Exactly solvable pieces for the spin-5/2 Heisenberg model on the anisotropic triangular lattice, J = (1, 1/4)

Spins 5/2 sit on the infinite anisotropic triangular lattice. Its 2D cell has one site (A), and A(0,1) is A shifted by (0,1) cells. Each cell's three bonds form two symmetry classes:
class 1, J₁ = 1: A–A(0,1), A–A(1,−1) (making a connected net)
class 2, J₂ = 1/4: A–A(1,0) (making chains)
H = Σ J Sᵢ·Sⱼ counts each bond once, with ħ = 1. Bound the ground-state energy per site, e.

Decimal bounds are rounded outwards (lower ones down, upper ones up). Gaps and percentages come from the printed numbers.

Let cₖ be the mean of ⟨S·S⟩ over class k. The classes have 2 and 1 bonds per site, so e = 2c₁ + (1/4)c₂. An operator inequality on a small piece, averaged over its symmetry copies, constrains c₁ and c₂ in any state. Minimizing e under such constraints gives a lower bound. A piece's sites are numbered as listed, and a sum of spins shares its letter with its quantum number.

Single bonds allow −35/4 ≤ c₁, c₂ ≤ 25/4, so e ≥ −315/16, with the optimum c = (−35/4, −35/4).

Stars.
(a) On the four-arm star {A, A(0,1), A(0,−1), A(1,−1), A(−1,1)}, K = S₂+S₃+S₄+S₅ and T = S₁+K give S₁·K = (1/2)T(T+1) − (1/2)K(K+1) − 35/8, with minimum −55/2 at (K, T) = (10, 15/2) (next −25 at (9, 13/2), then −45/2 at (8, 11/2)). Its four bonds of class 1 give 4c₁ ≥ −55/2, which the last optimum's −35 violates.
(b) On the six-arm star {A, A(1,0), A(−1,0), A(0,1), A(0,−1), A(1,−1), A(−1,1)}, K = S₂+…+S₇ and T = S₁+K give S₁·K = (1/2)T(T+1) − (1/2)K(K+1) − 35/8, with minimum −40 at (K, T) = (15, 25/2) (next −75/2 at (14, 23/2), then −35 at (13, 21/2)). Its bonds 1–4, 1–5, 1–6, 1–7 (class 1) and 1–2, 1–3 (class 2) give 4c₁ + 2c₂ ≥ −40, which the last optimum's −105/2 violates.
By (a) and (b), e = (3/8)(4c₁) + (1/8)(4c₁ + 2c₂) ≥ −165/16 − 5 = −245/16, now at c = (−55/8, −25/4).

Simplices.
(c) On the triangle {A, A(1,0), A(0,1)}, T = S₁+S₂+S₃ gives S₁·S₂ + S₁·S₃ + S₂·S₃ = (1/2)T(T+1) − 105/8, with minimum −51/4 at T = 1/2 (next −45/4 at 3/2, then −35/4 at 5/2). Its bonds 1–3, 2–3 (class 1) and 1–2 (class 2) give 2c₁ + c₂ ≥ −51/4, which the last optimum's −20 violates.
By (a) and (c), e = (3/8)(4c₁) + (1/4)(2c₁ + c₂) ≥ −165/16 − 51/16 = −27/2, now at c = (−55/8, 1).

Complete multipartite pieces.
(d) On the square {A, A(1,0), A(0,1), A(1,−1)} (opposite corners first), K = S₁+S₂, L = S₃+S₄ and T = K+L give K·L = (1/2)T(T+1) − (1/2)L(L+1) − (1/2)K(K+1), with minimum −30 at (K, L, T) = (5, 5, 0) (next −29 at (5, 5, 1)). Its four bonds of class 1 give 4c₁ ≥ −30, which the last optimum's −55/2 satisfies.
They gain nothing, as c = (−55/8, 1) still satisfies both inequalities kept for these pieces. The other is 2c₁ + 2c₂ ≥ −30, from equal weights on the square {A, A(0,1), A(1,0), A(−1,1)} (opposite corners first).

Pieces with weighted inner bonds.
(e) On the bow tie {A, A(0,1), A(−1,1), A(0,−1), A(1,−1)}, K = S₂+S₃, L = S₄+S₅, M = K+L and T = S₁+M give 2S₁·M + S₄·S₅ + S₂·S₃ = T(T+1) − M(M+1) + (1/2)L(L+1) + (1/2)K(K+1) − 105/4, with minimum −85/2 at (K, L, M, T) = (4, 4, 8, 11/2), (4, 5, 9, 13/2) and (5, 5, 10, 15/2) (next −83/2 at (3, 4, 7, 9/2) and (3, 5, 8, 11/2)), up to swapping like groups of sites. Its bonds 1–2, 1–3, 1–4, 1–5 (class 1) and 2–3, 4–5 (class 2), counted with their weights, give 8c₁ + 2c₂ ≥ −85/2, which the last optimum's −53 violates.
By (a) and (e), e = (1/4)(4c₁) + (1/8)(8c₁ + 2c₂) ≥ −55/8 − 85/16 = −195/16, now at c = (−55/8, 25/4).

Trial states give upper bounds.
Put A up, reversing with each step along the second axis. Then 2 of 2 and 0 of 1 bonds are antiparallel, so c = (−25/4, 25/4) and e ≤ −175/16 = −10.9375.
On each antiparallel bond, with i up and j down, now apply exp(−2iθ SˣᵢSʸⱼ), and write s = sin θ, u = cos θ. These gates commute, and a partner of spin S shortens a site's mean spin by u^(2S). Summing 2S over a site's partners gives m = 20. With g = uᵐ⁻¹, a gated bond's ⟨S·S⟩ is multiplied by gᵢgⱼ + s(gᵢ + gⱼ), and any other's by u^(2S) for each partner that its ends don't share:
  c₁ = −(25/4)u³⁸ − (25/2)su¹⁹
  c₂ = (25/4)u²⁰
At s = 0.05, c ≈ (−6.5700, 6.0955) and e ≤ −11.6161.

Each row keeps the pieces above it, except in the last column. Gaps run from the exact fractions above to the −11.6161 of the gated state, relative to its magnitude.
pieces added | inequalities kept for these pieces (the strongest for each left side) | e ≥ | gap | e ≥ from these and single bonds
single bonds | 4 | −19.6875 | 69% | −19.6875
stars | 6 | −15.3125 | 32% | −15.3125
simplices | 1 | −13.5000 | 16% | −16.3125
complete multipartite pieces | 2 | −13.5000 | 16% | −16.8750
pieces with weighted inner bonds | 189 | −12.1875 | 4.9% | −12.1875
The last column also rests on:
  for simplices, e = (3/2)c₁ + (1/4)(2c₁ + c₂) ≥ −105/8 − 51/16 = −261/16
  for complete multipartite pieces, e = (7/16)(4c₁) + (1/8)(2c₁ + 2c₂) ≥ −105/8 − 15/4 = −135/8
  for pieces with weighted inner bonds, e = (1/4)(−c₂) + (1/4)(8c₁ + 2c₂) ≥ −25/16 − 85/8 = −195/16
Of the inequalities kept in all rows together, 192 aren't printed above, as no bound in the table needs them.

So −12.1875 ≤ e ≤ −11.6161. The gated state leaves slack 1.2200 in (a) and 2.1310 in (e). Multiplied by 1/4 and 1/8, that is 53% and 47% of the gap of 0.5714. With e ≤ −11.6161, single bonds and the lettered inequalities force −6.875 ≤ c₁ ≤ −6.303; c₂ ≥ 3.964. Separable pairs have c₁ ≥ −25/4, so there are entangled bonds in class 1.

Varying J₂ alone also uses:
  32c₁ + 10c₂ ≥ −335/2, from weights 8 (1–2, 1–3, 1–4, 1–5) and 5 (2–3, 4–5) on the bow tie {A, A(0,1), A(−1,1), A(0,−1), A(1,−1)}
  16c₁ + 18c₂ ≥ −315/2, from weights 5 (4–5, 6–7) and 4 (1–2, 1–3, 1–4, 1–5, 1–6, 1–7) on the 7-site piece {A, A(1,0), A(−1,0), A(0,1), A(−1,1), A(0,−1), A(1,−1)}
  34c₁ + 17c₂ ≥ −765/4, from weights 6 (1–2, 1–3, 1–4, 1–5, 1–6, 1–7) and 5 (2–3, 4–5, 6–7) on the three-triangle windmill {A, A(1,0), A(0,1), A(−1,0), A(−1,1), A(0,−1), A(1,−1)}
  42c₁ + 26c₂ ≥ −265, from weights 10 (6–7), 8 (1–2, 1–3, 1–4, 1–5, 1–6, 1–7) and 5 (2–3, 4–5) on the three-triangle windmill {A, A(1,0), A(0,1), A(−1,0), A(−1,1), A(0,−1), A(1,−1)}
The bound is then a broken line:
J₂ | optimal c | e ≥
0 to 1/2 | (−55/8, 25/4) | −55/4 + (25/4)J₂
1/2 to 5/8 | (−45/8, 5/4) | −45/4 + (5/4)J₂
5/8 to 1 | (−55/12, −25/12) | −55/6 − (25/12)J₂
1 to 26/21 | (−11/4, −23/4) | −11/2 − (23/4)J₂
26/21 to 2 | (−135/68, −475/68) | −135/34 − (475/68)J₂